Γ₈⊗t₂ Jahn–Teller model: seventh level of a sector

An electronic quartet is coupled to three degenerate vibrations aᵢ through Hermitian 4×4 matrices with ΓᵢΓₖ + ΓₖΓᵢ = 2δᵢₖ. Their number of quanta, N = Σaᵢ†aᵢ, has no cut-off, and in units of one quantum
H = N + 0.2ΣᵢΓᵢ(aᵢ + aᵢ†).
Enclose the seventh-lowest eigenvalue E among the states that H connects to a state with no quanta.

Bounds are rounded outwards (lower ones down, upper ones up). Gaps and percentage errors come from the printed numbers.

With A = ΣΓᵢaᵢ, anticommutation gives AA† + A†A = 2N + 3. So repeated A† generates a chain from N = 0, along which A†A takes the values 0, 3, 2, 5, 4, …. In this chain d(n) = ⟨n|H|n⟩ and β(n) = ⟨n−1|H|n⟩², counting sites from 0.
d(2j) = 2j, β(2j) = 0.04(2j).
d(2j+1) = 2j + 1, β(2j+1) = 0.04(2j+3).
Thus d = 0, 1, 2, 3, 4, 5, 6, 7, … and β = 0, 0.12, 0.08, 0.2, 0.16, 0.28, 0.24, 0.36, ….

For any weight q > 0, a link can lower the energy by at most qψ(n)² + (β/q)ψ(n−1)², by a completed square. So H ≥ diag R, with R(n) = d(n) − q(n) − β(n+1)/q(n+1) and q(0) = 0. For the tail, q(2j) = 0.16(2j) and q(2j+1) = 0.08(2j+3) give
R(2j) = 2j − 0.16(2j) − 0.5 = 1.68j − 0.5,
R(2j+1) = 2j + 1 − 0.08(2j+3) − 0.25 = 1.84j + 0.51.
Beyond site 9, R(n) ≥ R(10) = 7.9 ≥ x = 5.918, so there the pivots of H − x, eliminated inwards by p(n) = d(n) − x − β(n+1)/p(n+1), are at least q(n). From q(10) = 1.6, rounding down:
p(9): 3.082 − 0.4/1.6 → 2.832
p(8): 2.082 − 0.44/2.832 → 1.926
p(7): 1.082 − 0.32/1.926 → 0.915
p(6): 0.082 − 0.36/0.915 → −0.312
p(5): −0.918 + 0.24/0.312 → −0.149
p(4): −1.918 + 0.28/0.149 → −0.039
p(3): −2.918 + 0.16/0.039 → 1.184
p(2): −3.918 − 0.2/1.184 → −4.087
p(1): −4.918 + 0.08/4.087 → −4.899
p(0): −5.918 + 0.12/4.899 → −5.894
With six negative pivots, Sylvester's law of inertia allows at most six levels below x, so E ≥ 5.918.

Cutting the chain after site 9 can only raise each level (Ritz). At x = 5.92, rounding up:
p(9): 3.08 → 3.08
p(8): 2.08 − 0.44/3.08 → 1.938
p(7): 1.08 − 0.32/1.938 → 0.915
p(6): 0.08 − 0.36/0.915 → −0.313
p(5): −0.92 + 0.24/0.313 → −0.153
p(4): −1.92 + 0.28/0.153 → −0.089
p(3): −2.92 + 0.16/0.089 → −1.122
p(2): −3.92 + 0.2/1.122 → −3.741
p(1): −4.92 + 0.08/3.741 → −4.898
p(0): −5.92 + 0.12/4.898 → −5.895
Seven are negative, so E < 5.92.

Likewise, with more digits and enough sites to converge, for levels 1 to 8:
level | uncoupled | lower | upper
1 | 0 | −0.1119 | −0.1118
2 | 1 | 1.0251 | 1.0252
3 | 2 | 1.8996 | 1.8997
4 | 3 | 3.0144 | 3.0145
5 | 4 | 3.9099 | 3.9100
6 | 5 | 5.0050 | 5.0051
7 | 6 | 5.9189 | 5.9190
8 | 7 | 6.9965 | 6.9966
Levels 2 and 3 stay at least 0.874 apart.

Levels 6 to 8 have the mean spacing D ≈ 0.996. Each row is a separate certificate, whose pivots keep more digits than the worked ones.
last site kept | lower (pivots) | upper (chain cut there) | gap/D | time
6 | 5.84 | 6.22 | 0.38 | 3 ms
7 | 5.898 | 5.954 | 0.056 | 3 ms
8 | 5.910 | 5.922 | 0.012 | 4 ms
9 | 5.91883 | 5.91908 | 2.5e-4 | 3 ms
11 | 5.91898570 | 5.91898584 | 1.4e-7 | 4 ms
12 | 5.9189857890 | 5.9189857927 | 3.7e-9 | 4 ms

The uncertified eigenvector's largest weights are 52% on site 6, 23% on site 7 and 21% on site 5, with ⟨N⟩ ≈ 6.02. Second-order perturbation theory about site 6 gives 6 + 0.24/1 − 0.36/1 ≈ 5.880, which is too low by 3.9% of D.